Is SiO₂ linear or bent?

Let ρ be the departure of the O–Si–O angle of SiO₂ from 180°, in radians, and model the bend as motion in a whole plane with radius ρ. In cm⁻¹,

H = −1.97∇² + V, V = 10122ρ² + 912ρ⁴.

V was fitted to CCSD(T)/def2-TZVPP energies along a relaxed scan to ρ = 0.8 (rms error 2 cm⁻¹), and K = 1.97 comes from the mass-weighted length of that path's inner part; the rounded numbers define H. Its levels E(n, ℓ) have n radial nodes and angular momentum ℓ. Bound γ = 1 − 4[E(0,1) − E(0,0)]/[E(1,0) − E(0,0)], which is −1 for a harmonic linear molecule and +1 for a rigidly bent one. All claims are about this model, not about experiment.

Bounds, including derived ones, are rounded outwards (lower ones down, upper ones up). Slacks come from the printed numbers.

V is lowest at 180°, with harmonic quantum 2√(1.97·10122) = 282.4. Put t = ρ². The uncertainty relation in sector ℓ is ⟨−∇²⟩⟨t⟩ ≥ (ℓ + 1)², so a line under V(t) gives a bound. V exceeds its tangent at t = b by 912(t − b)². For ℓ = 0, b = 0.01 gives −0.091 + 2√(1.97·10140.24), so E(0,0) ≥ 282.58. For ℓ = 1, b = 0.03 gives −0.821 + 4√(1.97·10176.72), so E(0,1) ≥ 565.54. For ℓ = 2, b = 0.04 gives −1.459 + 6√(1.97·10194.96), so E(0,2) ≥ 848.85.

From above, the radial function ρ^p exp(−kt) has ⟨tʲ⟩ = (p + 1)…(p + j)/(2k)ʲ and kinetic energy 2Kk(1 + ℓ²/p), or 2Kk at ℓ = 0. For ℓ = 0, p = 0 and k = 35.9 give kinetic energy 141.44600 and ⟨V⟩ = 140.97493 + 0.35381, so E(0,0) ≤ 282.7748. For ℓ = 1, p = 1 and k = 36 give kinetic energy 283.68000 and ⟨V⟩ = 281.16667 + 1.05556, so E(0,1) ≤ 565.9023. For ℓ = 2, p = 2 and k = 36 give kinetic energy 425.52000 and ⟨V⟩ = 421.75000 + 2.11111, so E(0,2) ≤ 849.3812.

Barta's bound, the least local energy Hψ/ψ of a nodeless radial function, can follow the shape of V. The function exp(−45.72501t)(1 + 0.164t)^60 has local energy

(282.774 + 92.8392t + 0.719974t² + 128.257t³ + 24.5292t⁴)/(1 + 0.164t)²,

which dips to 282.77388 at t = 0 and 282.77381 at t = 0.027. The table gives its minimum, checked by Sturm's theorem, and each bound's slack, which is its distance to the opposite bound in the last row of the final table, relative to the zero-point energy 282.8.

ℓ | Barta's function | bound | slack | slack of the tangent | slack from above
0 | exp(−45.72501t)(1 + 0.164t)^60 | 282.7738 | 0.00026% | 0.069% | 9.5×10⁻⁵%
1 | ρ exp(−37.4664t)(1 + 1.04t)^1.5 | 565.884 | 0.0063% | 0.13% | 0.00019%
2 | ρ² exp(−38.6845t)(1 + 0.599t)^4.6 | 849.363 | 0.0061% | 0.19% | 0.00030%

E(1,0) has a node, so Barta's bound does not reach it. Write V = −2.963088 + 10225.968ρ² + 912(ρ² − 0.057)², and replace the square of R = ρ² − 0.057 by RPR ≤ R², where P projects on N states of the oscillator in front, as Bazley and Fox do. That lowers every level and leaves a finite matrix. With Ritz values from above, in N + 1 states:

N | E(0,0) | E(0,1) | E(0,2) | E(1,0) | γ | time
1 | [282.59, 282.78] | [565.55, 565.91] | [848.85, 849.39] | [848.81, 849.74] | [−1.0022, −0.9943] | 10 ms
2 | [282.77453, 282.77454] | [565.90175, 565.90176] | [849.38033, 849.38035] | [849.03, 849.74] | [−1.0000, −0.9974] | 10 ms
3 | [282.77453, 282.77454] | [565.90175, 565.90176] | [849.38034, 849.38035] | [849.73236, 849.73237] | [−0.997519, −0.997518] | 10 ms

So in this model SiO₂ is close to the linear limit. E(1,0) − E(0,2), which is zero for an oscillator, lies in [0.35201, 0.35203]; first order in 912ρ⁴ gives 2·912·1.97/10122 = 0.355.

Gaps and ratios use the printed bounds unless stated. Intermediate decimals and uncertified values are each rounded from full precision. The verdict uses the row N = 3.